Cutting a C₂₁H₁₅ anion with four hexagons into fragments: lower bounds in the Hubbard model

The neutral parent is C₂₁H₁₅, with the SMILES [CH2]C(=C)c1cc2ccccc2c2cc3ccccc3cc12. Its 21 carbons, numbered in that order, have one π orbital each, and the 24 bonds are 1–2–3, 4–5–…–21, 2–4, 4–21, 6–11, 12–21 and 14–19. The Hamiltonian is H = −t Σ hᵢⱼ + U Σ nᵢ↑nᵢ↓, where hᵢⱼ = Σσ (c†ᵢσ cⱼσ + h.c.) hops along a bond. Here t = 1 and U = 8, so energies are in units of t.

We bound E₀, the lowest energy of this finite lattice model with 22 π electrons, using interacting pieces of at most six atoms.

Bounds are rounded outwards (lower ones down, upper ones up). Gaps and percentages come from the printed numbers.

From above, the best determinant found, which breaks spin symmetry with |n↑ − n↓| up to 0.94, gives 1.101 and a matrix-product state of bond dimension 300 gives E₀ ≤ −1.346, with a hopping energy of −15.6. For a lower bound, put xᵢ = nᵢ − 1 and qᵢ = xᵢ²/2. Since Σxᵢ = 1, the on-site terms equal 8Σqᵢ + 4, and any multiple μ(Σxᵢ − 1) can be subtracted. If H is cut into pieces, E₀ is at least the sum of their lowest eigenvalues, each taken over all electron numbers N and spins S (Anderson's bound).

Start with the bonds. Each term is shared equally among those of the 24 pieces that contain it. Here μ = 3.6, which leaves a constant of 7.6. Like pieces share a row.

piece | how many | N, S | energy ≥
−h₁₂ + 8q₁ + (8/3)q₂ − 3.6x₁ − 1.2x₂ | 2 | 2, 0 | −0.775
−h₂₄ + (8/3)(q₂ + q₄) − 1.2(x₂ + x₄) | 6 | 2, 0 | −1.071
−h₄₅ + (8/3)q₄ + 4q₅ − 1.2x₄ − 1.8x₅ | 10 | 2, 0 | −0.953
−h₇₈ + 4(q₇ + q₈) − 1.8(x₇ + x₈) | 6 | 2, 0 | −0.829

So E₀ ≥ 7.6 − 2×0.775 − 6×1.071 − 10×0.953 − 6×0.829 = −14.880. The pieces' ground states disagree: ⟨q₂⟩ is 0.074 in {1, 2} but 0.111 in {2, 4} (the symmetry-averaged trial state has 0.061). Moving a little of a term to the piece where it contributes the higher energy raises the sum.

The next table tunes the shares, then adds a free-electron piece that spans the whole graph (its minimum is −Σ|one-electron levels|), and then lets overlapping pieces trade terms Sᵢ·Sⱼ, xᵢxⱼ and longer hops that cancel in the sum. Each entry has its own tuned μ. A piece that lies inside a larger one is dropped. A linking piece is a bond that those rings miss, with its neighbours if that makes at most six.

pieces | how many | atoms in each | equal | tuned | free piece | trades | gap/hopping energy | seconds
bonds | 24 | 2 | −14.82 | −14.74 | −12.36 | −12.36 | 71% | 4.5
stars (an atom and its neighbours) | 19 | 3–4 | −5.71 | −4.25 | −4.25 | −4.20 | 18% | 8.9
connected triples | 35 | 3 | −7.42 | −6.29 | −6.29 | −6.26 | 32% | 18
hexagons with linking pieces | 5 | 6 | −3.83 | −3.52 | −3.52 | −3.47 | 14% | 26
connected sets of four | 58 | 4 | −6.94 | −3.92 | −3.92 | −3.73 | 15% | 170
bonds with all their neighbours | 22 | 4–6 | −5.27 | −3.32 | −3.32 | −3.13 | 11% | 110

For the bonds with all their neighbours, the three steps remove 50%, 0% and 5% of the equal shares' gap.

Here is a whole certificate on the hexagons with linking pieces, with the shares from the column “tuned” rounded. Here μ = 2.5, which leaves a constant of 6.5. A piece's slack is its mean in the trial state less its bound.

piece | copies | N, S | energy ≥ | slack
−(h₁₂ + h₂₃ + h₂₄) − 0.3h₄₅ − 0.5h₄,₂₁ + 8(q₁ + q₂ + q₃) + 4.9q₄ + 0.8q₅ + 1.4q₂₁ − 2.5(x₁ + x₂ + x₃) − 1.4x₄ − 0.2x₅ − 0.5x₂₁ | 1 | 6, 0 | −1.365 | 0.197
−0.7h₄₅ − 0.5h₄,₂₁ − (h₅₆ + h₁₁,₁₂) − 0.6(h₆,₁₁ + h₁₂,₂₁) + 3.1q₄ + 7.2q₅ + 4.2q₆ + 4.6q₁₁ + 4.4q₁₂ + 2.8q₂₁ − 1.1x₄ − 2.3x₅ − 1.2(x₆ + x₁₁) − 1.5x₁₂ − 0.9x₂₁ | 1 | 7, 1/2 | −2.143 | 0.725
−(h₆₇ + h₇₈ + h₈₉ + h₉,₁₀ + h₁₀,₁₁) − 0.4h₆,₁₁ + 3.8q₆ + 8(q₇ + q₈ + q₉ + q₁₀) + 3.4q₁₁ − 1.3(x₆ + x₁₁) − 2.5(x₇ + x₈ + x₉ + x₁₀) | 1 | 7, 1/2 | −2.182 | 0.368
−(h₁₂,₁₃ + h₁₃,₁₄ + h₁₉,₂₀ + h₂₀,₂₁) − 0.4(h₁₂,₂₁ + h₁₄,₁₉) + 3.6q₁₂ + 8(q₁₃ + q₂₀) + 3.8(q₁₄ + q₂₁) + 3.9q₁₉ − (x₁₂ + x₁₄ + x₁₉) − 2.5(x₁₃ + x₂₀) − 1.1x₂₁ | 1 | 6, 0 | −2.172 | 0.618
−(h₁₄,₁₅ + h₁₅,₁₆ + h₁₆,₁₇ + h₁₇,₁₈ + h₁₈,₁₉) − 0.6h₁₄,₁₉ + 4.2q₁₄ + 8(q₁₅ + q₁₆ + q₁₇ + q₁₈) + 4.1q₁₉ − 1.5(x₁₄ + x₁₉) − 2.5(x₁₅ + x₁₆ + x₁₇ + x₁₈) | 1 | 7, 1/2 | −2.218 | 0.325

So E₀ ≥ 6.5 − 1.365 − 2.143 − 2.182 − 2.172 − 2.218 = −3.580. The slacks add up to 2.233, which is this certificate's gap up to rounding, and 32% of that lies in the piece on {4, 5, 6, 11, 12, 21}. The best entry in the table of all the cuts gives −3.13 ≤ E₀ ≤ −1.346.